A ground-state mean from energy bounds: the transverse-field Ising model on a triangle

Each site has a spin ½ with Pauli matrices X, Y, Z, and a string is a product of these. Enclose ⟨O⟩ in any ground state, for
  (a) H = −Z₁Z₂ − Z₁Z₃ − Z₂Z₃ − X₁ − X₂ − X₃
    O = X₁ + X₂ + X₃
  (b) H = −3Z₁Z₂ + Z₁Z₃ + Z₂Z₃ − 3X₁ − 3X₂ − 3X₃
    O = X₁ + X₂ + X₃
  (c) H = −2Z₁Z₂ − 2Z₁Z₃ − 2Z₂Z₃ − X₁ − X₂ − X₃
    O = X₂
  (d) H = −2Z₁Z₂ − 2Z₁Z₃ − 2Z₂Z₃ − 3X₁ − 5X₂ − 3X₃
    O = Z₁Z₂ + Z₁Z₃ + Z₂Z₃

Bounds are rounded outwards (lower ones down, upper ones up). Percentages come from the rounded numbers as printed.

(a) For an upper bound, take the state (unnormalized, with Z = 1 on ↑):
  3|↑↑↑⟩ + |↑↑↓⟩ + |↑↓↑⟩ + |↑↓↓⟩ + |↓↑↑⟩ + |↓↑↓⟩ + |↓↓↑⟩ + 3|↓↓↓⟩ on sites 1, 2 and 3, with ⟨X₁⟩ = ⟨X₂⟩ = ⟨X₃⟩ = ⟨Z₁Z₂⟩ = ⟨Z₁Z₃⟩ = ⟨Z₂Z₃⟩ = 2/3
This gives ⟨H⟩ = −2/3 − 2/3 − 2/3 − 2/3 − 2/3 − 2/3 = −4.

If K = H + λO has ⟨K⟩ ≥ L in every state, then in a ground state λ⟨O⟩ is at least L minus the trial energy.

For λ = 1/2, K = −Z₁Z₂ − Z₁Z₃ − Z₂Z₃ − (1/2)X₁ − (1/2)X₂ − (1/2)X₃. On any set of mutually anticommuting strings P, Σ⟨P⟩² ≤ 1, because the operator Σ⟨P⟩P has the mean Σ⟨P⟩² and squares to that same number. These inequalities can be added with weights. The weighted sets
  1 × {Z₁Z₂, X₁}
  1 × {Z₁Z₃, X₃}
  1 × {Z₂Z₃, X₂}
add up to ⟨Z₁Z₂⟩² + ⟨Z₁Z₃⟩² + ⟨Z₂Z₃⟩² + ⟨X₁⟩² + ⟨X₂⟩² + ⟨X₃⟩² ≤ 3. By Cauchy–Schwarz, with each squared coupling divided by its coefficient in that sum,
  ⟨K⟩² ≤ 3·(1 + 1 + 1 + (1/4)/1 + (1/4)/1 + (1/4)/1) = 45/4,
so ⟨O⟩ ≥ (−√(45/4) + 4)/(1/2) ≥ 1.291.

For λ = −1, K = −Z₁Z₂ − Z₁Z₃ − Z₂Z₃ − 2X₁ − 2X₂ − 2X₃. The weighted sets
  1 × {Z₁Z₂, X₁}
  1 × {Z₁Z₃, X₃}
  1 × {Z₂Z₃, X₂}
add up to ⟨Z₁Z₂⟩² + ⟨Z₁Z₃⟩² + ⟨Z₂Z₃⟩² + ⟨X₁⟩² + ⟨X₂⟩² + ⟨X₃⟩² ≤ 3. By Cauchy–Schwarz,
  ⟨K⟩² ≤ 3·(1 + 1 + 1 + 4 + 4 + 4) = 45,
so ⟨O⟩ ≤ (√45 − 4) ≤ 2.709.

Hence 1.291 ≤ ⟨O⟩ ≤ 2.709, which is 24% of [−3, 3]. Numerically (uncertified) ⟨O⟩ ≈ 2.000.

(b) For an upper bound, take the state:
  4|↑↑↑⟩ + 6|↑↑↓⟩ + 3|↑↓↑⟩ + 3|↑↓↓⟩ + 3|↓↑↑⟩ + 3|↓↑↓⟩ + 6|↓↓↑⟩ + 4|↓↓↓⟩ on sites 1, 2 and 3, with ⟨X₁⟩ = ⟨X₂⟩ = 6/7, ⟨X₃⟩ = 33/35, ⟨Z₁Z₂⟩ = 17/35, ⟨Z₁Z₃⟩ = ⟨Z₂Z₃⟩ = −2/7
This gives ⟨H⟩ = −3·(17/35) − 2/7 − 2/7 − 3·(6/7) − 3·(6/7) − 3·(33/35) = −10.

For λ = 1, K = −3Z₁Z₂ + Z₁Z₃ + Z₂Z₃ − 2X₁ − 2X₂ − 2X₃. The weighted sets
  5 × {Z₁Z₂, X₁}
  4 × {Z₁Z₂, X₂}
  3 × {Z₁Z₃, X₃}
  1 × {Z₂Z₃, X₂}
  2 × {Z₂Z₃, X₃}
add up to 9⟨Z₁Z₂⟩² + 3⟨Z₁Z₃⟩² + 3⟨Z₂Z₃⟩² + 5⟨X₁⟩² + 5⟨X₂⟩² + 5⟨X₃⟩² ≤ 15. By Cauchy–Schwarz,
  ⟨K⟩² ≤ 15·(9/9 + 1/3 + 1/3 + 4/5 + 4/5 + 4/5) = 61,
so ⟨O⟩ ≥ (−√61 + 10) ≥ 2.189.

For λ = −3, K = −3Z₁Z₂ + Z₁Z₃ + Z₂Z₃ − 6X₁ − 6X₂ − 6X₃. The weighted sets
  2 × {Z₁Z₂, X₁}
  2 × {Z₁Z₂, X₂}
  1 × {Z₁Z₃, X₃}
  1 × {Z₂Z₃, X₃}
add up to 4⟨Z₁Z₂⟩² + ⟨Z₁Z₃⟩² + ⟨Z₂Z₃⟩² + 2⟨X₁⟩² + 2⟨X₂⟩² + 2⟨X₃⟩² ≤ 6. By Cauchy–Schwarz,
  ⟨K⟩² ≤ 6·(9/4 + 1 + 1 + 36/2 + 36/2 + 36/2) = 699/2,
so ⟨O⟩ ≤ (√(699/2) − 10)/3 ≤ 2.899.

Hence 2.189 ≤ ⟨O⟩ ≤ 2.899, which is 12% of [−3, 3]. Numerically ⟨O⟩ ≈ 2.657.

(c) For an upper bound, take the state:
  7|↑↑↑⟩ + |↑↑↓⟩ + |↑↓↑⟩ + |↑↓↓⟩ + |↓↑↑⟩ + |↓↑↓⟩ + |↓↓↑⟩ + 6|↓↓↓⟩ on sites 1, 2 and 3, with ⟨X₁⟩ = ⟨X₂⟩ = ⟨X₃⟩ = 30/91, ⟨Z₁Z₂⟩ = ⟨Z₁Z₃⟩ = ⟨Z₂Z₃⟩ = 83/91
This gives ⟨H⟩ = −2·(83/91) − 2·(83/91) − 2·(83/91) − 30/91 − 30/91 − 30/91 = −84/13 ≤ −6.4615.

For λ = 1, K = −2Z₁Z₂ − 2Z₁Z₃ − 2Z₂Z₃ − X₁ − X₃. The weighted sets
  2 × {Z₁Z₂, X₁}
  1 × {Z₁Z₃, X₁}
  1 × {Z₁Z₃, X₃}
  2 × {Z₂Z₃, X₃}
add up to 2⟨Z₁Z₂⟩² + 2⟨Z₁Z₃⟩² + 2⟨Z₂Z₃⟩² + 3⟨X₁⟩² + 3⟨X₃⟩² ≤ 6. By Cauchy–Schwarz,
  ⟨K⟩² ≤ 6·(4/2 + 4/2 + 4/2 + 1/3 + 1/3) = 40,
so ⟨O⟩ ≥ (−√40 + 84/13) ≥ 0.136.

For λ = −2, K = −2Z₁Z₂ − 2Z₁Z₃ − 2Z₂Z₃ − X₁ − 3X₂ − X₃. The weighted sets
  1 × {Z₁Z₂, X₁}
  4 × {Z₁Z₂, X₂}
  2 × {Z₁Z₃, X₁}
  3 × {Z₁Z₃, X₃}
  5 × {Z₂Z₃, X₂}
add up to 5⟨Z₁Z₂⟩² + 5⟨Z₁Z₃⟩² + 5⟨Z₂Z₃⟩² + 3⟨X₁⟩² + 9⟨X₂⟩² + 3⟨X₃⟩² ≤ 15. By Cauchy–Schwarz,
  ⟨K⟩² ≤ 15·(4/5 + 4/5 + 4/5 + 1/3 + 9/9 + 1/3) = 61,
so ⟨O⟩ ≤ (√61 − 84/13)/2 ≤ 0.675.

Hence 0.136 ≤ ⟨O⟩ ≤ 0.675, which is 27% of [−1, 1]. Numerically ⟨O⟩ ≈ 0.333.

(d) For an upper bound, take the state:
  2|↑↑↑⟩ + |↑↑↓⟩ + |↑↓↑⟩ + |↑↓↓⟩ + |↓↑↑⟩ + |↓↑↓⟩ + |↓↓↑⟩ + 2|↓↓↓⟩ on sites 1, 2 and 3, with ⟨X₁⟩ = ⟨X₂⟩ = ⟨X₃⟩ = 6/7, ⟨Z₁Z₂⟩ = ⟨Z₁Z₃⟩ = ⟨Z₂Z₃⟩ = 3/7
This gives ⟨H⟩ = −2·(3/7) − 2·(3/7) − 2·(3/7) − 3·(6/7) − 5·(6/7) − 3·(6/7) = −12.

For λ = 3/2, K = −(1/2)Z₁Z₂ − (1/2)Z₁Z₃ − (1/2)Z₂Z₃ − 3X₁ − 5X₂ − 3X₃. The weighted sets
  2 × {Z₁Z₂, X₁}
  1 × {Z₁Z₂, X₂}
  1 × {Z₁Z₃, X₁}
  3 × {Z₁Z₃, X₃}
  4 × {Z₂Z₃, X₂}
add up to 3⟨Z₁Z₂⟩² + 4⟨Z₁Z₃⟩² + 4⟨Z₂Z₃⟩² + 3⟨X₁⟩² + 5⟨X₂⟩² + 3⟨X₃⟩² ≤ 11. By Cauchy–Schwarz,
  ⟨K⟩² ≤ 11·((1/4)/3 + (1/4)/4 + (1/4)/4 + 9/3 + 25/5 + 9/3) = 2959/24,
so ⟨O⟩ ≥ (−√(2959/24) + 12)/(3/2) ≥ 0.597.

For λ = −3/2, K = −(7/2)Z₁Z₂ − (7/2)Z₁Z₃ − (7/2)Z₂Z₃ − 3X₁ − 5X₂ − 3X₃. The weighted sets
  3 × {Z₁Z₂, X₁}
  2 × {Z₁Z₂, X₂}
  1 × {Z₁Z₃, X₁}
  4 × {Z₁Z₃, X₃}
  5 × {Z₂Z₃, X₂}
add up to 5⟨Z₁Z₂⟩² + 5⟨Z₁Z₃⟩² + 5⟨Z₂Z₃⟩² + 4⟨X₁⟩² + 7⟨X₂⟩² + 4⟨X₃⟩² ≤ 15. By Cauchy–Schwarz,
  ⟨K⟩² ≤ 15·((49/4)/5 + (49/4)/5 + (49/4)/5 + 9/4 + 25/7 + 9/4) = 6477/28,
so ⟨O⟩ ≤ (√(6477/28) − 12)/(3/2) ≤ 2.140.

Hence 0.597 ≤ ⟨O⟩ ≤ 2.140, which is 26% of [−3, 3]. Numerically ⟨O⟩ ≈ 1.121.